Lehmann's bounds on two ¹Σg⁺ levels of He₂H₂⁴⁺ (line with spacings R, 2R and R, R = 1.5 bohr)

Two electrons move in the continuum around fixed nuclei: H(1), He(1), He(2) and H(2) lie on a line in that order, with spacings R, 2R and R, where R = 1.5. In atomic units Ĥ = h₁ + h₂ + 1/r₁₂, with h = −∇²/2 − 1/r_H(1) − 2/r_He(1) − 2/r_He(2) − 1/r_H(2). Energies omit the nuclear repulsion, 2·2/1.5 + 4/3 + 2·2/4.5 + 1/6 ≈ 5.056. The point group is D∞h, of whose rotations about the z axis only multiples of 45° are used to sort the states. In the sector ¹Σg⁺ (totally symmetric), the levels are E₀ ≤ E₁ ≤ …, with each multiplet counted once. Enclose the lowest few together.

Energy bounds are rounded outwards (lower ones and ρ down, upper ones up), and certified gaps are rounded up. The height above E₀ and its percentage come from the printed bounds.

The states of h below −0.94 are counted by the eigenvalues above 1 of its Birman–Schwinger kernel. Expanding that in 2024 Sturmians, with a bound on the rest, shows that eigenvalue number 24 is at most 0.978, so there are only 23: 5×σg + 4×σu + 3×πu + 2×πg + δg + δu. Gaussian orbitals |i⟩ approximate those, and 2×σg + 3×σu + 2×πu + πg more allow for correlation. Bounds on their residuals prove h ≥ Σ eᵢ|i⟩⟨i| − 0.94(1 − P), where P projects on all 34. These are the main ones used below, with their radius about the centre of charge, their mean inverse distance from each kind of centre (which shows where they sit) and their e:

orbital | √⟨r²⟩ | ⟨1/r_H(1)⟩ | ⟨1/r_He(1)⟩ | e
1σg | 1.75 | 0.46 | 1.15 | −3.591
1σu | 1.80 | 0.47 | 1.18 | −3.535
2σg | 2.52 | 0.61 | 0.53 | −2.178
2σu | 3.06 | 0.72 | 0.52 | −2.014
3σg | 2.6 | 0.40 | 0.60 | −1.758
3σu | 3.2 | 0.35 | 0.41 | −1.307
4σg | 3.2 | 0.37 | 0.40 | −1.281

Without repulsion a configuration has its bare energy, the sum of its e. A state with an electron outside P is only known to lie above −3.591 − 0.94 = −4.531, a ceiling on every bound from these orbitals. Bazley's projection restores part of the repulsion: by Cauchy–Schwarz, 1/r₁₂ is at least the operator that is (Q r₁₂ Q)⁻¹ on a set Q of configurations and 0 elsewhere, so that replacement lowers every level.

Alone in Q, a configuration is lifted by 1/⟨r₁₂⟩, which is less than its true ⟨1/r₁₂⟩, while the others stay at their bare energies. The lowest few are:

sector | configuration | bare | ⟨r₁₂⟩ | bare + 1/⟨r₁₂⟩ | ⟨1/r₁₂⟩
¹Σg⁺ | (1σg)² | −3.591 − 3.591 = −7.182 | 2.145 | −6.72 | 0.779
¹Σg⁺ | (1σu)² | −3.535 − 3.535 = −7.070 | 2.195 | −6.61 | 0.799
¹Σg⁺ | 1σg 2σg | −3.591 − 2.178 = −5.769 | 2.648 | −5.39 | 0.567
¹Σg⁺ | 1σu 2σu | −3.535 − 2.014 = −5.549 | 3.095 | −5.23 | 0.533
¹Σg⁺ | 1σg 3σg | −3.591 − 1.758 = −5.349 | 2.847 | −5.00 | 0.536
¹Σg⁺ | 1σg 4σg | −3.591 − 1.281 = −4.872 | 3.326 | −4.57 | 0.408
¹Σg⁺ | 1σu 3σu | −3.535 − 1.307 = −4.842 | 3.369 | −4.55 | 0.401

That projection supplies a ρ ≤ Eₙ. Take the lowest n Ritz functions ψ of K correlated Gaussians, with upper bounds λ and residuals r = (Ĥ − λ)ψ. If their matrix of (Ĥ − x)(Ĥ − ρ) has k negative eigenvalues, then at least k levels lie between x and ρ, so Eₙ₋ₖ > x. That is Lehmann's bound. Even with half its kinetic energy, h is certified to stay above −6.8. So with T the electrons' kinetic energy and any s > 0, Ĥ + c ≥ (T + s)/2 for c = 13.6 + s/2. Dividing the product by Ĥ + c gives a weighted bound, in which (ρ + c)μ takes the place of ‖r‖² when x is near λ, for a certified μ ≥ 2⟨r|(T + s)⁻¹|r⟩. For comparison, "one by one" estimates the gap from applying that to single functions from the top down, each taking as its ρ the better of the result for the level above and Bazley's bound on it.

¹Σg⁺ has 7·8/2 (σg⊗σg) + 7·8/2 (σu⊗σu) + 5·6/2 (πu⊗πu) + 3·4/2 (πg⊗πg) + 1·2/2 (δg⊗δg) + 1·2/2 (δu⊗δu) = 79 configurations. With Q made from the lowest orbitals:

orbitals | size of Q | E₀ ≥ | E₁ ≥ | E₂ ≥
1 | 1 | −7.070 | −6.716 | −5.769
2 | 2 | −6.823 | −6.205 | −5.769
3 | 4 | −6.815 | −6.200 | −5.549
4 | 6 | −6.814 | −6.190 | −5.407
7 | 10 | −6.814 | −6.165 | −5.405
11 | 18 | −6.813 | −6.154 | −5.397
23 | 36 | −6.812 | −6.147 | −5.395
28 | 58 | −6.811 | −6.126 | −5.392
34 | 79 | −6.810 | −6.090 | −5.391

Take n = 2, ρ = −5.391, s = 5 and c = 16.1. In brackets is each Ritz value's gap to its weighted lower bound, with both rounded outwards:

K | λ₀ | λ₁ | seconds
8 | −6.770 (0.462) | −5.968 (1.200) | 0.5
16 | −6.797 (0.152) | −6.005 (0.327) | 1.1
32 | −6.8057 (0.0229) | −6.014 (0.071) | 2.6
64 | −6.8070 (0.0031) | −6.0157 (0.0099) | 7.2
128 | −6.80721 (0.00029) | −6.01598 (0.00098) | 21
256 | −6.807228 (0.000022) | −6.01601 (0.00012) | 84

At K = 256, the certified gaps compare with the estimates from the matrix's diagonal alone:

level | ‖r‖²/(ρ − λ) | unweighted gap | μ(ρ + c)/(ρ − λ) | weighted gap | one by one
E₀ | 0.114/1.416228 ≈ 0.080 | 0.081 | 2.81×10⁻⁶·10.709/1.416228 ≈ 2.1×10⁻⁵ | 0.000022 | 3.6×10⁻⁵
E₁ | 0.116/0.62501 ≈ 0.19 | 0.19 | 6.43×10⁻⁶·10.709/0.62501 ≈ 0.00011 | 0.00012 | 0.00011

level | leading configurations (uncertified) | best enclosure | height above E₀
E₀ | (1σg)² 57%, (1σu)² 42% | [−6.807250, −6.807228] | —
E₁ | (1σu)² 53%, (1σg)² 40% | [−6.01613, −6.01601] | [0.791098, 0.791240] (±0.0090%)